5 particles with the Riesz repulsion 1/r⁹ in a periodic 3D cell

5 identical classical particles lie in a periodic cell of volume 5, which is a right prism over a 60° rhombus, with c/a = √(8/3). They and their images interact by v(r) = 1/r⁹. Enclose e₀, the least value of the energy per particle e.

Bounds, including those on the frustration, are rounded outwards (lower ones down, upper ones up). Gaps come from the printed bounds.

The edges are 1.523, 1.523, 2.488, and the wave exp(2πik·x) with indices (n₁ n₂ n₃) has k² = q/55.699, where q = 32n₁² + 32n₂² + 9n₃² − 32n₁n₂. Take Ewald's split v = s + w with s = ∫ exp(−τr²) τ^(7/2) dτ/Γ(9/2) over τ > π, and let a hat denote the Fourier transform. Then e = b + ½ Σ s(r) + ½ Σ m ŵ(k). The first sum is over a particle's partners and images, averaged over particles, and the second over k ≠ 0, with m = |Σ exp(2πik·x)|²/25. The constant is b = [ŵ(0) − w(0)]/2 = 0.825. Both sums are nonnegative, and a particle's own images give 0.00700, so e₀ ≥ 0.83.

A Bravais lattice fits if its reciprocal basis has integer indices with determinant ±5. The best found are:
basis | q | first three r (partners) | ½ Σ s | ½ Σ m ŵ | e, at most
(1 0 1) (0 1 2) (1 1 −2) | 41, 68, 68 | 0.947 (4), 1.126 (2), 1.167 (2) | 2.845 | 0.364 | 4.04
(1 0 0) (0 1 2) (0 1 −3) | 32, 68, 113 | 0.787 (2), 1.041 (4), 1.418 (4) | 8.90 | 0.57 | 10.30
(1 0 1) (0 1 1) (1 1 −3) | 41, 41, 113 | 0.725 (2), 1.206 (4), 1.281 (4) | 17.36 | 0.57 | 18.8
(1 0 0) (0 1 1) (0 1 −4) | 32, 41, 176 | 0.583 (2), 1.167 (2), 1.316 (2) | 126.5 | 1.0 | 129
The best of 304 numerical descents is lower by 0.74. Its fractional coordinates are about (0 0 0), (0 0 0.57), (0.33 0.33 0.36), (0.33 0.33 0.8), (0.67 0.67 0.18). A particle's nearest partners average 2.4 at 0.99, 2.4 at 1.01, 1.2 at 1.05, 0.8 at 1.08, 1.2 at 1.26 and 2.4 at 1.30, and its verified energy gives e₀ ≤ 3.30.

Following Delsarte and Yudin, move a function g(x) = Σ g_k cos(2πk·x)/5 from the first sum to the second. Both stay nonnegative if g lies below s summed over images and g_k ≥ −ŵ(k), and the bound rises by [g₀ − g(0)]/2. Linear programs find g, and Taylor bounds on boxes prove the inequality. Gaps are relative to the 2.48 between b and the upper bound. Unused waves have g_k = 0, so their ½ Σ m ŵ is dropped, which is listed for the best trial on the same scale. The relaxed (dual) optimum can give an unused wave an impossible m ≤ −0.002, and the first with k² < 5.5 is named.
q up to | waves | lower bound | gap | dropped | violated | seconds
9 | 2 | 1.80 | 60% | 13% | m(1 1 0) = −0.20 | 0.2
36 | 10 | 2.64 | 27% | 11% | m(0 0 3) = −0.33 | 0.1
68 | 34 | 2.92 | 15% | 1.1% | m(0 0 3) = −0.33 | 0.2
132 | 84 | 3.15 | 6.0% | under 0.1% | m(1 1 5) = −0.17 | 0.3
177 | 134 | 3.15 | 6.0% | under 0.1% | m(1 1 5) = −0.17 | 0.09
272 | 244 | 3.16 | 5.6% | under 0.1% | – | 0.2
So 3.16 ≤ e₀ ≤ 3.30.

Some waves of the best certificate, with m averaged over those related by symmetry (uncertified; 0 means zero within the solvers' tolerance):
indices | number | q | k | ŵ | ŵ + g_k | m, relaxed | m, trial
(0 0 1) | 2 | 9 | 0.402 | 2.43 | 9.65 | 0 | 0.0044
(1 1 0) | 6 | 32 | 0.758 | 0.470 | 0.12 | 0 | 0.040
(0 0 2) | 2 | 36 | 0.804 | 0.358 | 2.38 | 0 | 0.0002
(1 1 1) | 12 | 41 | 0.858 | 0.256 | 0 | 0.10 | 0.078
(1 1 2) | 12 | 68 | 1.105 | 0.0434 | 0 | 0.50 | 0.46
(0 0 3) | 2 | 81 | 1.206 | 0.0189 | 0.030 | 0 | 0.0018
(2 1 0) | 6 | 96 | 1.313 | 0.00731 | 0 | 1 | 1
(2 1 1) | 12 | 105 | 1.373 | 0.00416 | 0.00080 | 0 | 0.0044
(1 1 3) | 12 | 113 | 1.424 | 0.00253 | 0 | 0.10 | 0.22
Over all waves, and from unrounded values, the trial's ½ Σ (ŵ + g_k) m is 49% of the gap, with 34% from (0 0 1), and its pairs' s − g is the rest.

The infinite fcc crystal has e = 2.21. This cell provably frustrates it, by between 0.95 and 1.1 per particle.